Bosons with pair hopping on the square-kagome lattice at filling 1

Each site of the infinite square-kagome lattice (a square array of squares of A sites, whose facing sides form triangles with a shared tip B) holds any number of bosons, n = b†b. An A site (2/3 of all) has 2 square bonds and 2 tip bonds, and a B site has 4 tip bonds.
H = −Σ_square K_ij − ½ Σ_tip K_ij + Σ u_i, with K_ij = b_i†b_j + (3/2)b_i†²b_j² + h.c. and u = 10n(n − 1).
Bound e, the lowest energy per site at mean density ⟨n⟩ = 1.

Bounds and percentage ranges are rounded outwards (lower ends down, upper ends up). Gaps and other percentages come from the printed numbers.

Anderson's bound writes H as a sum of overlapping cluster Hamiltonians h, each at least its lowest level. A chemical potential handles the density: replacing u by v = u − 8.6n shifts e by −8.6. Each h conserves N = Σ n, so small N can be diagonalized (levels at or near the minimum are rounded down, to certified floors). For the tail of large N, h is bounded by a sum of one-site floors, since K_ij ≤ κ_i + κ_j with κ = −½n + (3/2)n².
A square bond has h = −K₁₂ + (1/3)(v₁ + v₂). On |1, 1⟩, |2, 0⟩ (symmetrized) it is [−86/15, −2; −2, −31/15]. For N = 0…4 the lowest levels are 0, −3.867, −6.6132, −6.6, −5.067. For whole n the floor is (11/6)n² − 5.7n ≥ 3n − 151/15 on each end, so h ≥ 3N − 302/15, which is at least −5.1334 from N = 5 on.
A tip bond, from A to B, has h = −½K₁₂ + (1/6)v₁ + ¼v₂. On |0, 2⟩, |1, 1⟩, |2, 0⟩ it is [0.7, −½√2, −3/2; −½√2, −43/12, −½√2; −3/2, −½√2, 7/15]. For N = 0…3 the lowest levels are 0, −2.407, −3.9169, −3.421. For whole n the floor is (11/12)n² − 2.85n ≥ n − 121/30 on A and 1.75n² − 4.4n ≥ n − 3.8 on B, so h ≥ N − 47/6, which is at least −3.8334 from N = 4 on.
So e ≥ 8.6 + 2/3 × (−6.6132) + 4/3 × (−3.9169) ≥ −1.032.

For the star of bonds around an A site, let h be 0.69u − 4.92n at the centre, plus the mean of 0.22u − 0.32n − K over its 2 square neighbours, plus the mean of 0.165u − 0.155n − 0.5K over its 2 tip neighbours. For N = 0…10 the lowest levels are 0, −5.047, −5.485, −5.759, −5.896, −5.8975, −5.034, −3.986, −2.723, −1.198, 0.636. For whole n the floor is 4.65n² − 11.07n ≥ 0.9n − 7.32 on the centre, 0.35n² − 1.01n ≥ 0.9n − 2.58 on each of 2 tips and 0.45n² − 0.7775n ≥ 0.9n − 1.555 on each of 2 tips, so h ≥ 0.9N − 15.59, which is at least −5.69 from N = 11 on.
For the star of bonds around a B site, let h be 0.67u − 5.04n at the centre, plus the mean of 0.18u − 0.22n − K over its 4 tip neighbours. For N = 0…7 the lowest levels are 0, −5.09, −5.265, −5.397, −5.4734, −5.4729, −5.031, −4.514, and none is below −3.893 from there to N = 22. For whole n the floor is 5.2n² − 11.24n ≥ 0.45n − 6.49 on the centre and 0.075n² − 0.38n ≥ 0.45n − 2.28 on each of 4 tips, so h ≥ 0.45N − 15.61, which is at least −5.26 from N = 23 on.
The stars add up to H with u replaced by u − 5.35n, so e ≥ 5.35 + 2/3 × (−5.8975) + 1/3 × (−5.4734) ≥ −0.407.

Trial states bound e from above. The best Gutzwiller product of one-site states that was found has n = 1. On-site energy 0 and hopping 0 give e ≤ 0.000. Products of clusters of 2 and 1 sites, holding 1/2 of the square bonds, give −0.077. Those of 3 sites, holding 1/2 of the square bonds and 1/2 of the tip bonds, give −0.126. Those of 4 and 1 sites, holding all the square bonds, give −0.170. A pair gas starts from n = 1 everywhere, with energy 0. Exciting a bond to (|2, 0⟩ + |0, 2⟩)/√2 costs Δ = 20, with matrix element τ = 2 and 1 on square and tip bonds. Let ψ be the square root of a distribution that excites disjoint bonds with weight y² each, y = 0.096 and 0.048. As ψ ≥ 0 and no off-diagonal element of H is positive, other hops can be dropped, and a bond that is excited with probability w adds at most w(Δ − 2τ/y). The monomer–dimer recursion gives w ≥ 0.008889 and 0.002237. With 2/3 and 4/3 bonds per site that adds at most −0.193, so e ≤ −0.193.

In the table, a cluster's bonds first have equal weights within a class, each with its share of its ends. Then each u, n and bond gets its own weight. The chemical potential is optimized for every entry. Sectors up to the listed N (lower for a row's smaller clusters) are certified one by one, on symmetric states, which hold the lowest level by Perron–Frobenius. A star's rim is the bonds among its tips. 'With all neighbours' adds every adjacent site, and all bonds among them. An asterisk means that the tail's floor is reached, so a higher N could do better. Gaps from the reweighted bounds to −0.193 are relative to T = 0.371, the size of the retained hopping energy in the pair gas.
clusters | sites | N ≤ | states in the largest sector | e ≥ (equal) | e ≥ (reweighted) | gap | seconds
bonds | 2, 2 | 24 | 25 | −1.032 | −1.014 | 221% | 0.2
triangles | 3 | 8 | 25 | −0.687 | −0.687 | 133% | 0.04
4-rings + tip bonds | 4, 2 | 10 | 47 | −0.771 | −0.766 | 154% | 0.1
stars | 5, 5 | 26 | 7840 | −0.486 | −0.406* | 57% | 7
stars with their rims | 5, 5 | 26 | 13755 | −0.512 | −0.404* | 57% | 11
bonds with all neighbours | 7, 7 | 17 | 57882 | −0.410 | −0.342* | 40% | 91

For the bonds with all neighbours, leaving the weights of n, of u or of the bonds unoptimized gives −0.377, −0.400 or −0.402. With all weights free, also making equivalent sites agree on every P(n) up to n = 4 is inconclusive, as that search ended with a weaker bound. Thus −0.342 ≤ e ≤ −0.193, and the Gutzwiller bound is too high by 52% to 93% of T.

With the hopping scaled by s, using reweighted triangles:
s | e ≥ | Gutzwiller e ≤ | its largest |⟨b⟩|
1/4 | −0.028 | 0.000 | 0
1/2 | −0.127 | 0.000 | 0
3/4 | −0.330 | 0.000 | 0
5/4 | −1.257 | −0.128 | 0.81
As e is concave in s, the true hopping energy at s = 1 is at least (−1.257 + 0.193)/0.25 = −4.256 and at most (−0.193 + 0.028)/0.75 = −0.22.